Second-order bounds on the dipole moment μ_y of HNF⁺

HNF⁺ lies in the yz plane, with z pointing from N to F and H on the +y side. It has N–H = 1.07 Å, N–F = 1.23 Å and ∠HNF = 106°. Ĥ is the Coulomb Hamiltonian of 12 electrons (4 more are frozen) in 9 orbitals: 3a′² 4a′² 5a′² 6a′² 1a″² 7a′² of Hartree–Fock (RHF) in cc-pVDZ, and the 3 virtual combinations closest to the STO-3G space. Its rounded integrals define a finite-basis problem, not the continuum one. Energies are in Eh, with totals counted from E(RHF) = −153.940 Eh. The Fock levels are 3a′ −2.163 (74% on F), 4a′ −1.497 (51% on N), 5a′ −1.222 (59% on F), 6a′ −1.142 (59% on F), 1a″ −1.117 (84% on F), 7a′ −0.915 (63% on N), 2a″ −0.314 (84% on N), 8a′ 0.104 (65% on H) and 9a′ 0.139 (59% on N). Percentages are uncertified weights of orbitals on atoms and, below, of vectors in excitations i → a of the RHF determinant (only the largest are listed).

ψ is the lowest of 1316 ¹A′ states (in Cs), and A is the dipole moment μ_y, Σqy over all charges q, about the centre of nuclear charge (in D). Operators are projected on these states. Enclose ⟨A⟩ in ψ with a width quadratic in the error of the trial states φ: configuration interaction truncated by excitation rank. A sharp floor under the second level may be used. Bounds are rounded outwards. Widths are taken from the printed bounds; other table entries, intermediate steps and diagnostics use unrounded values.

As exceptions, shares of the width and ratios quoted in the text come from the printed numbers. The bound s on the sine of φ's angle to ψ is rounded up.

The one-electron matrix of A has the rounded eigenvalues −5.22, −1.34, −1.15, 0.27 (×2), 0.29, 0.3, 1.72, 2.18, and the frozen electrons add 1.16. Filling the unrounded ones from either end with 6 pairs gives A₋ = −12.7 ≤ A ≤ A₊ = 11.3. The second ¹A′ level (90% 7a′² → 2a″²), rounded down, is β = 0.120. A verified Cholesky factorization of Ĥ − β plus a rank-one term proves that only ψ lies below it (this step needs the whole matrix, and is not timed below). Let E and a be the means in φ, r = (Ĥ − E)φ, σ = ‖r‖ and f = (A − a)φ. By Temple and Eckart, the sine of φ's angle to ψ is at most s = σ/√(σ² + (β − E)²).

For x ⊥ φ, subtracting [Ĥ, |x⟩⟨φ| − |φ⟩⟨x|] from A leaves ⟨A⟩ unchanged since ψ is an eigenstate (the hypervirial theorem). In φ, the mean becomes a′ = a − 2⟨r, x⟩ and the spread ρ = ‖f − Kx‖, where K is Ĥ − E projected off φ. Splitting ψ along and across φ then puts ⟨A⟩ between a′ ∓ 2sρ + s²(A∓ − a′ ∓ 2σ‖x‖), and solving Kx ≈ f removes the term linear in s.

CISDTQ has E = −0.1128 and σ = 0.02806, so s = 0.02806/√(0.02806² + 0.2328²) ≈ 0.120. It has a = 1.826, ‖f‖ = 2.955 and ⟨r, f⟩ = 0.000514. On f, K has mean 0.83200 and root mean square 0.85975, so the best multiple is x = (0.83200/0.85975²) f = 1.13 f, with ρ = 2.955×√(1 − (0.83200/0.85975)²) ≈ 0.745. With x minimizing ρ among m vectors f, Kf, …:
m | ms | ρ | ‖x‖ | a′ | 2sρ | lower | upper
0 | – | 2.95 | 0 | 1.826 | 0.707 | 0.9 | 2.7
1 | 9 | 0.745 | 3.33 | 1.825 | 0.178 | 1.43 | 2.15
2 | 22 | 0.463 | 3.59 | 1.823 | 0.111 | 1.50 | 2.08
4 | 38 | 0.210 | 3.80 | 1.824 | 0.0503 | 1.56 | 2.02
8 | 58 | 0.0507 | 3.88 | 1.824 | 0.0121 | 1.60 | 1.98
16 | 86 | 0.00694 | 3.90 | 1.824 | 0.00166 | 1.61 | 1.97
32 | 130 | 2.82×10⁻⁵ | 3.90 | 1.824 | 6.74×10⁻⁶ | 1.61 | 1.97

At m = 8 the bounds are 1.824 − 0.0121 − 0.0143×(14.52 + 0.22) and 1.824 + 0.0121 + 0.0143×(9.48 + 0.22). The two terms in ρ are then 6.4% of the width, against 79% at m = 0. The last x is 64% 7a′ → 8a′ and 19% 5a′ → 8a′, and its largest contributions to a′ − a are −0.00027 (5a′ 6a′² 1a″² → 2a″² 8a′ 9a′²), −0.00013 (3a′ 5a′ 6a′ 1a″² → 2a″² 8a′ 9a′²) and −0.00012 (5a′ 6a′ 1a″² 7a′ → 2a″² 8a′ 9a′²).

Diagonalization gives 1.824, from which these errors are counted. Each row uses the first m within 15% of its best width, and the last column divides its width by 0.244, the distance from RHF's 2.068 to the uncertified true 1.824 (A₋ or A₊ marks a bound no better than that):
φ | dimension | σ | s | error of a | of the last a′ | width at m = 0 | m used | lower | upper | relative width
RHF | 1 | 0.454 | 0.967 | 0.24 | 0.033 | 24 | 0 | A₋ | A₊ | 98
CISD | 106 | 0.163 | 0.589 | 0.049 | 0.0037 | 16 | 2 | −5 | 7 | 49
CISDT | 396 | 0.107 | 0.424 | 0.020 | 0.0036 | 9.4 | 4 | −1.2 | 3.9 | 21
CISDTQ | 891 | 0.0281 | 0.120 | 0.0023 | 0.00010 | 1.8 | 8 | 1.60 | 1.98 | 1.6
CISDTQ5 | 1216 | 0.0103 | 0.0443 | 0.00011 | 2.0×10⁻⁵ | 0.58 | 16 | 1.794 | 1.844 | 0.20

For RHF the commutator gains less than 15%. From CISD to CISDTQ5, s falls 13-fold, the plain width 28-fold and the corrected one 240-fold. The RHF value, 2.0684, is first excluded by CISDTQ, and CISDTQ5 proves that correlation in this space lowers ⟨A⟩ by 0.224 to 0.275 D. ⟨A⟩ is positive, as CISDTQ is the first to prove. Of the uncertified shift, −0.244, changes of occupation (chiefly 1a″ −0.064, 7a′ −0.035, 2a″ +0.094, 8a′ +0.027 and 9a′ +0.044) supply −0.091. The other −0.153 is off-diagonal, A_pq times the density matrix, with its largest terms from 7a′–8a′ (2×1.60×(−0.0376) ≈ −0.12) and 5a′–8a′ (2×1.36×(−0.0149) ≈ −0.041).

Changing ∠HNF from 106°, with new orbitals, CISDTQ5 gives:
∠HNF | RHF | range | s | m | ρ | a′ | lower | upper
90° | 2.01 | [−12.9, 11.4] | 0.043 | 16 | 0.0051 | 1.740 | 1.713 | 1.758
120° | 2.05 | [−12.1, 10.8] | 0.052 | 16 | 0.0086 | 1.824 | 1.786 | 1.850
140° | 1.81 | [−10.8, 9.8] | 0.077 | 16 | 0.020 | 1.65 | 1.57 | 1.70
160° | 1.17 | [−8.9, 8.3] | 0.16 | 16 | 0.062 | 1.10 | 0.84 | 1.29